Inner projections for two electrons on a ring

Two spin-polarized electrons on a ring have H = ½(p₁² + p₂²) + V, with V = 3/r along the chord r, for unit radius. For a radius of 3 bohr the energy is E/9 hartree. E is the lowest level with total angular momentum 1.

Bounds are rounded outwards (lower ones down, upper ones up). Gaps come from the printed numbers.

Write the state as f(r) times the free state with momenta 0 and 1. On f, H = 1/2 + K + V, and means ⟨…⟩ have the weight r²/(4 − r²)^(1/2) on [0, 2]. Here Krᵏ = ¼k(k + 2) rᵏ − k(k + 1) rᵏ⁻², so Kr = −2/r + (3/4)r and Kr² = −6 + 2r². Its levels are 0, 2, 6, … ⟨Krᵏ⟩ = 0 and ⟨r⟩ = μ = (16/3)/π ≈ 1.697653 give ⟨r⁻¹⟩ = (3/8)μ, ⟨r²⟩ = 3, ⟨r³⟩ = (16/5)μ, ⟨r⁴⟩ = 10 and ⟨r⁵⟩ = (384/35)μ.

Schwarz's inequality gives V ≥ |g⟩⟨g|/⟨g²/V⟩ for any g. Choosing g = (K − ε)f makes this weaker repulsion solvable: it lifts as many of K's levels above ε as the quadratic form G = ⟨fg⟩ + ⟨g²/V⟩ has negative directions. Try f = 1 + (3/2)r, with Kf = −3/r + (9/8)r and 1/V = r/3:
⟨f²⟩ = ⟨1 + 3r + (9/4)r²⟩ = 1 + 3μ + 27/4 = 31/4 + 3μ
⟨f Kf⟩ = ⟨−3/r − 9/2 + (9/8)r + (27/16)r²⟩ = −(9/8)μ − 9/2 + (9/8)μ + 81/16 = 9/16
⟨rf²⟩ = ⟨r + 3r² + (9/4)r³⟩ = μ + 9 + (36/5)μ = 9 + (41/5)μ
⟨rf Kf⟩ = ⟨−3 − (9/2)r + (9/8)r² + (27/16)r³⟩ = −3 − (9/2)μ + 27/8 + (27/5)μ = 3/8 + (9/10)μ
⟨r(Kf)²⟩ = ⟨9/r − (27/4)r + (81/64)r³⟩ = (27/8)μ − (27/4)μ + (81/20)μ = (27/40)μ.
So G ≈ 0.944472 − 14.1115ε + 7.64025ε², negative from 0.070 to 1.777. Hence E − 1/2 ≥ 1.777. This f has the exact cusp, so (K + V)f = 9/2 + (9/8)r, with mean 1.78553 and variance 0.0226. Temple's bound with the free level 2 is 1.680.

At ε = 1.778, one level must be lifted:
f = 1 + 1.5r + 0.41r²
g = −3/r − 4.238 − 1.542r + 0.09102r²
⟨fg⟩ ≈ ⟨−3/r − 8.738 − 9.129r − 3.95956r² − 0.49569r³ + 0.0373182r⁴⟩ ≈ −40.3441
⟨g²/V⟩ ≈ ⟨3/r + 8.476 + 9.07088r + 4.17462r² + 0.535426r³ − 0.0935686r⁴ + 0.00276155r⁵⟩ ≈ 40.3334.
G ≈ −0.0107 < 0, so E − 1/2 ≥ 1.778. Bazley's projection on 1, 2, 4, 8 and 16 of K's eigenfunctions gives 1.767, 1.7753, 1.77769, 1.77827 and 1.778410.

Building f from the first n of 1, r, r², …, with Rayleigh–Ritz in the same, encloses E − 1/2. Gaps are relative to V's shift of this level, about 1.78.
n | lower | upper | gap | time
2 | 1.7774 | 1.7799 | 0.14% | 9 ms
3 | 1.77845149 | 1.77845232 | 4.7×10⁻⁵% | 9 ms
4 | 1.7784520926 | 1.7784520987 | 3.4×10⁻⁷% | 10 ms
So 2.2784520926 ≤ E ≤ 2.2784520987.